⁴⁹Ti in the f7/2–p3/2 shell model with pairing and quadrupole forces, spin 5/2

⁴⁹Ti is modelled as two protons and seven neutrons outside an inert ⁴⁰Ca core, in the finite basis of the orbits 0f7/2 and 1p3/2 at ε = 0 and 2.1 MeV. They interact only through isovector pairing of time-reversed states, with G = 0.4 MeV (so that a J = 0 pair in one orbit gains (j + ½)G), and the force −0.12 MeV·(r₁r₂/b²)² P₂(cos θ₁₂) between distinct nucleons, for oscillator orbitals of length b. Bound E, the lowest of the 508 levels with spin I = 5/2.

Bounds are rounded outwards (lower ones down, upper ones up). Gaps come from the printed numbers, and each set of other percentages is rounded to sum to 100%, counting any unlisted rest.

Diagonal elements of the interaction V, in MeV:
f7/2–f7/2, J = 0…7: −2.18, −0.47, −0.27, −0.03, 0.19, 0.30, 0.19, −0.27
f7/2–p3/2, J = 2…5: −0.33, 0.05, 0.49, −0.59 (T = 0) and −0.36, 0.18, 0.12, 0.27 (T = 1)
p3/2–p3/2, J = 0…3: −1.29, −0.10, 0.29, −0.10
Between J = 0 pairs in f7/2, p3/2, V ≈ [−2.18, −1.74; −1.74, −1.29].

Average over all determinants of protons (f7/2)², neutrons (f7/2)⁷. Pair counts times means of the unrounded V, isospin 0 then 1, are 7.875·(−0.0643) + 28.125·0.0255 for f7/2–f7/2. With Σε = 0, this centroid, taken without regard to spin, is 0.21.

H is the sum over 36 pairs of V + (ε₁ + ε₂)/8, whose lowest eigenvalues, with their (J, T), are at least −3.351 (0, 1), −0.720 (1, 0), −0.607 (2, 1) and −0.605 (5, 0). So E ≥ 36·(−3.351) ≥ −120.64. By Sasaki's bound one pair state holds at most (9 − 1)/2 = 4 pairs, so filling the multiplets gives E ≥ 12·(−3.351) + 12·(−0.720) + 12·(−0.607) ≥ −56.14.

Minimizing ⟨H⟩ over two-body density matrices that obey necessary conditions gives a lower bound. Coupled to good angular momentum, the matrix has 30 entries, with ⟨I²⟩ = 35/4 (which fixes the spin only on average) and ⟨T²⟩ ≥ 35/4. D, Q and G require ⟨O†O⟩ ≥ 0 for O = aa, a†a† and a†a, and T1 and T2 require ⟨O†O + OO†⟩ ≥ 0 for a†a†a† and a†a†a, in blocks labelled by the rank and isospin of O. Where a row's optimum clearly violates a block not yet imposed, one is named. The last row gives up isospin averaging, to fix exactly Z = 2 valence protons.
conditions | blocks, largest size | E ≥ | gap | violated eigenvalue | time
D | 12, 3 | −65.21 | 2133% | G(1, 0): −2.9 | 20 ms
DQ | 24, 3 | −65.21 | 2133% | G(1, 0): −2.9 | 30 ms
DG | 28, 4 | −14.16 | 390% | T2(9/2, 1/2): −0.20 | 40 ms
DQG | 40, 4 | −14.16 | 390% | T2(9/2, 1/2): −0.20 | 40 ms
+T1 | 58, 12 | −11.93 | 314% | T2(7/2, 1/2): −0.15 | 0.1 s
+T2 | 79, 34 | −8.40 | 194% | – | 0.3 s
+sharp Z | 86, 68 | −6.63 | 133% | – | 2 s
From above, diagonalization (3,965 states, 1 s) gives −2.72. So −6.63 ≤ E ≤ −2.72 MeV, with the lower bound from the +sharp Z row, whose own certificate isn't printed. Gaps to that upper bound are shares of 2.93 MeV, the trial state's gain below the centroid.

In the trial state, the DQG certificate's squares make up its gap of 11.44 MeV (G 56%, D 44%). Of its 16 G blocks, these matter most. Listed, from unrounded values, are the lowest eigenvalue at the DQ optimum, the MeV lost if the block is dropped, its squares' value in the trial state, and the main transitions in its leading square.
block | eigenvalue | loss | value | transitions
(3, 0) | −2.94 | 3.7 | 1.20 | 65% f7/2→f7/2, 18% p3/2→f7/2, 11% p3/2→p3/2
(5, 0) | −1.46 | 2.3 | 2.21 | 63% p3/2→f7/2, 26% f7/2→p3/2, 11% f7/2→f7/2
(7, 0) | −0.66 | 0.68 | 0.79 | 100% f7/2→f7/2
(1, 0) | −2.94 | 0.61 | 0.26 | 64% p3/2→p3/2, 36% f7/2→f7/2
(4, 0) | −1.46 | 0.36 | 0.80 | 70% p3/2→f7/2, 29% f7/2→f7/2
(3, 1) | −0.70 | 0.11 | 0.90 | 53% p3/2→p3/2, 25% p3/2→f7/2, 14% f7/2→f7/2
(2, 0) | −1.46 | 0.025 | 0.19 | 67% p3/2→f7/2, 24% f7/2→f7/2, 7% f7/2→p3/2

The orbits' occupations (uncertified), and the number of pairs in the fullest J = 0 isotriplet:
optimum | f7/2 | p3/2 | pairs
DQ | 5.64 | 3.36 | 21.56
DQG | 7.14 | 1.86 | 2.94
+T1 | 7.18 | 1.82 | 3.05
+T2 | 7.75 | 1.25 | 2.37
diagonalization | 7.81 | 1.19 | 1.44

With ⟨H⟩ ≤ −2.72 added, the last rung proves that the lowest state has, on average, 5.29 to 9.00 nucleons in f7/2 and 0.00 to 3.71 in p3/2.